3-state Potts model on the rectangular lattice, with J₁, J₂, J₄ and J₅

The infinite rectangular lattice consists of the integer points (x, y), with metric R² = x² + 2y². Each site has one of 3 colours s, and H = Σ J δ(sᵢ, sⱼ), counting each pair once, with couplings labelled by symmetry class.

class | R² | example | pairs per site
1 | 1 | (0,0) to (1,0) | 1
2 | 2 | (0,0) to (0,1) | 1
4 | 4 | (0,0) to (2,0) | 1
5 | 6 | (0,0) to (2,1) | 2

Bound the ground-state energy per site, E₀, for (J₁, J₂, J₄, J₅) = (−3, 1, 1, −1), (−4, −3, 1, 1), (−3, 1, 2, 1), (−5, 2, 5, 5), (5, 1, 1, −2) and (20, 9, 20, 10).

With spatial averages P = ⟨δ(sᵢ, sⱼ)⟩, the energy per site is E = J₁P₁ + J₂P₂ + J₄P₄ + 2J₅P₅. An inequality that holds in every state of a small cluster can be averaged over all the cluster's symmetry images. That makes it a linear constraint on these moments in any configuration, periodic or not. Below, a, b, c, … are the values on a cluster's sites, in order, and brackets give the classes of their pairs. Each step adds a constraint that the last optimum violates, and minimizes E again. The steps were picked from a wider search, with the final certificate known.

For (−3, 1, 1, −1), E = −3P₁ + P₂ + P₄ − 2P₅. Term by term, E ≥ −5 at the moments (P₁, P₂, P₄, P₅) = (1, 0, 0, 1).
On the straight row a (0,0), b (1,0), c (2,0) [ab, bc in class 1; ac in 4], weights 1, −1, 1 give ⟨Σ N²⟩ = 3 − 4P₁ + 2P₄ ≥ 1, or L₁ = 1 − 2P₁ + P₄ ≥ 0. Here N is the total weight of the sites of one colour, and 3 integers with a given sum have the least Σ N² when as equal as possible. It was −1 at the last optimum; now linear programming gives E ≥ −4 at (1, 0, 1, 1).
On the right triangle a (0,0), b (2,0), c (0,1) [ac in 2; ab in 4; bc in 5], weights 1, −1, 1 give ⟨Σ N²⟩ = 3 + 2P₂ − 2P₄ − 2P₅ ≥ 1, or L₂ = 1 + P₂ − P₄ − P₅ ≥ 0. It was −1; now E ≥ −7/2 at (1/2, 0, 0, 1).
The certificate is E + 7/2 = (3/2)L₁ + (1/2)L₂ + (1/2)P₂ + (3/2)(1 − P₅), in which no term is negative. From above, a search of periodic cells suggests colour 1 where x + 2y ≡ 0, 1 mod 4; otherwise colour 2 (4-site cell). Per cell 2 of 4, 0 of 4, 0 of 4 and 8 of 8 pairs are alike, which matches the optimum, so E₀ = −7/2.
Relative to the ordering energy (a uniformly random configuration’s energy minus this one’s), −1 + 7/2 = 5/2, the gap went 60%, 20%, 0, and dropping one constraint reopens it to 60% (L₁) or 20% (L₂). For general couplings the multipliers are −J₁/2 on L₁, (−J₁ − 2J₄)/2 on L₂, (J₁ + 2J₂ + 2J₄)/2 on P₂ and (J₁ + 2J₄ − 4J₅)/2 on (1 − P₅). Varying J₂ alone, the proof holds for J₂ ≥ 1/2. Below 1/2 the structure is beaten by colour 1 everywhere, with moments (1, 1, 1, 1).

For (−4, −3, 1, 1), E = −4P₁ − 3P₂ + P₄ + 2P₅. With L₁ and L₂, E ≥ −6 at (1, 1, 1, 0).
On the sites of L₂, weights −1, 1, 1 give ⟨Σ N²⟩ = 3 − 2P₂ − 2P₄ + 2P₅ ≥ 1, or L₃ = 1 − P₂ − P₄ + P₅ ≥ 0. It was −1; now E ≥ −5 at (1/2, 1, 0, 0).
The certificate is E + 5 = 2L₁ + L₃ + 2(1 − P₂) + P₅. Take colour 1 where x ≡ 0, 1 mod 4; otherwise colour 2 (4-site cell). Per cell 2 of 4, 4 of 4, 0 of 4 and 0 of 8 pairs are alike, which matches the optimum, so E₀ = −5.
Relative to the ordering energy, −4/3 + 5 = 11/3, the gap went 27%, 0, and dropping one constraint reopens it to 55% (L₁) or 27% (L₃). The simpler choice of colour 1 everywhere has moments (1, 1, 1, 1), so the certificate's nonzero term is P₅ = 1, and it lies 1 above the lower bound.

For (−3, 1, 2, 1), E = −3P₁ + P₂ + 2P₄ + 2P₅. With L₁ to L₃, E ≥ −3/2 at (1/2, 0, 0, 0).
On the rectangle a (0,0), b (2,0), c (0,1), d (2,1) [ac, bd in 2; ab, cd in 4; ad, bc in 5], unit weights give ⟨Σ N²⟩ = 4 + 4P₂ + 4P₄ + 4P₅ ≥ 4+1+1, or L₄ = −1 + 2P₂ + 2P₄ + 2P₅ ≥ 0. It was −1; now E ≥ −5/4 at (3/4, 0, 1/2, 0).
The certificate is E + 5/4 = (3/2)L₁ + (1/4)L₄ + (1/2)P₂ + (3/2)P₅. Take colour 1 at (0,0), (1,2); colour 2 at (1,0), (0,2); otherwise colour 3, with periods (2,2), (2,−2) (8-site cell). Per cell 6 of 8, 0 of 8, 4 of 8 and 0 of 16 pairs are alike, which matches the optimum, so E₀ = −5/4.
Relative to the ordering energy, 2/3 + 5/4 = 23/12, the gap went 13%, 0, and dropping one constraint reopens it to 65% (L₁) or 13% (L₄). As P₄ = 1/2 + (1/2)L₄ − P₂ − P₅, any configuration within ε of E₀ has 1/2 − 2ε ≤ P₄ ≤ 1/2 + 2ε.

For (−5, 2, 5, 5), E = −5P₁ + 2P₂ + 5P₄ + 10P₅. With L₁ to L₄, E ≥ −3/2 at (1/2, 1/2, 0, 0).
The certificate is E + 3/2 = (5/2)L₁ + L₄ + (1/2)P₄ + 8P₅. Take colour 1 at (0,0), (3,0); colour 2 at (0,1), (3,1); otherwise colour 3, with periods (0,2), (4,0) (8-site cell). Per cell 4 of 8, 4 of 8, 0 of 8 and 0 of 16 pairs are alike, which matches the optimum, so E₀ = −3/2.
Relative to the ordering energy, 4 + 3/2 = 11/2, dropping one constraint reopens the gap to 45% (L₁) or 18% (L₄). For general couplings the multipliers are −J₁/2 on L₁, J₂/2 on L₄, (J₁ − 2J₂ + 2J₄)/2 on P₄ and 2J₅ − J₂ on P₅. Varying J₅ alone, the proof holds for J₅ ≥ 1.

For (5, 1, 1, −2), E = 5P₁ + P₂ + P₄ − 4P₅. With L₁ to L₄, E ≥ −4 at (0, 0, 0, 1).
On (0,0), (1,0), (2,1) [ab in 1; bc in a further class 3, with R² = 3; ac in 5], weights 1, 1, −1 give ⟨Σ N²⟩ = 3 + 2P₁ − 2P₅ − 2P₃ ≥ 1, or 1 + P₁ − P₅ − P₃ ≥ 0. On the rectangle a (0,0), b (1,0), c (0,1), d (1,1) [ab, cd in 1; ac, bd in 2; ad, bc in 3], unit weights give ⟨Σ N²⟩ = 4 + 4P₁ + 4P₂ + 4P₃ ≥ 4+1+1, or −1 + 2P₁ + 2P₂ + 2P₃ ≥ 0. Adding these two with weights 2 and 1 cancels P₃ and leaves L₅ = 1 + 4P₁ + 2P₂ − 2P₅ ≥ 0. It was −1; now E ≥ −7/2 at (0, 1/2, 0, 1).
On the sites of L₂, weights 1, 1, −1 give ⟨Σ N²⟩ = 3 − 2P₂ + 2P₄ − 2P₅ ≥ 1, or L₆ = 1 − P₂ + P₄ − P₅ ≥ 0. It was −1/2; now E ≥ −3 at (0, 1/2, 1/2, 1).
The certificate is E + 3 = L₅ + L₆ + P₁ + (1 − P₅). Take colour 1 where x + 2y ≡ 0 mod 4; colour 2 for 2; otherwise colour 3 (4-site cell). Per cell 0 of 4, 2 of 4, 2 of 4 and 8 of 8 pairs are alike, which matches the optimum, so E₀ = −3.
Relative to the ordering energy, 1 + 3 = 4, the gap went 25%, 13%, 0, and dropping one constraint reopens it to 25% (L₅) or 13% (L₆). For general couplings the multipliers are (J₂ + J₄)/2 on L₅, J₄ on L₆, J₁ − 2J₂ − 2J₄ on P₁ and −J₂ − 2J₄ − 2J₅ on (1 − P₅). Varying J₅ alone, the proof holds for J₅ ≤ −3/2.

For (20, 9, 20, 10), E = 20P₁ + 9P₂ + 20P₄ + 20P₅. With L₁ to L₆, E ≥ 9/2 at (0, 1/2, 0, 0).
On a (0,0), b (1,0), c (2,0), d (0,1), e (1,1), with [ab] for δ(a, b), add these lines, whose means follow the arrows:
  3([ab] + [bc]) → 6P₁
  2[ad] − [be] → P₂
  3[ac] → 3P₄
  2[cd] → 2P₅
  2[bd] − ([ae] + [ce]) → 0, in class 3
Over 3⁵ states the least sum is 1, so L₇ = −1 + 6P₁ + P₂ + 3P₄ + 2P₅ ≥ 0. It was −1/2; now E ≥ 37/6 at (1/12, 1/2, 0, 0).
On a (−2,0), b (−1,0), c (0,0), d (1,0), e (2,0), f (3,0), g (−2,1), k (−1,1), l (0,1), m (1,1), o (2,1), p (3,1), add:
  [ab] + [bc] + [cd] + [de] + [ef] + [gk] + [kl] + [lm] + [mo] + [op] → 10P₁
  [ag] + [cl] + [dm] + [fp] → 4P₂
  [ac] + [bd] + [ce] + [df] + [gl] + [km] + [lo] + [mp] → 8P₄
  [al] + [bm] + [cg] + [co] + [dk] + [dp] + [el] + [fm] → 8P₅
Over 3¹² states the least sum is 4, so L₈ = −2 + 5P₁ + 2P₂ + 4P₄ + 4P₅ ≥ 0. It was −7/12; now E ≥ 17/2 at (1/5, 1/2, 0, 0).
On a cluster of 12 sites, optimized weights (not listed), checked on all 3¹² states, give L₉ = −39 + 85P₁ + 39P₂ + 88P₄ + 88P₅ ≥ 0. It was −5/2; now E ≥ 9 at (0, 1, 0, 0).
The certificate is E − 9 = (3/5)L₈ + (1/5)L₉. Take colour 1 where x ≡ 0 mod 3; colour 2 for 1; otherwise colour 3 (3-site cell). Per cell 0 of 3, 3 of 3, 0 of 3 and 0 of 6 pairs are alike, which matches the optimum, so E₀ = 9.
Relative to the ordering energy, 23 − 9 = 14, the gap went 32%, 20%, 3.6%, 0, and dropping one constraint reopens it to 0.87% (L₈) or 3.6% (L₉). The simpler choice of colour 1 where x + y ≡ 0 mod 2; otherwise colour 2 (2-site cell) has moments (0, 0, 1, 0), so the certificate's nonzero terms are L₈ = 2 and L₉ = 49, and it lies (3/5)·2 + (1/5)·49 = 11 above the lower bound.

The searches whose results were kept took 0.7 s.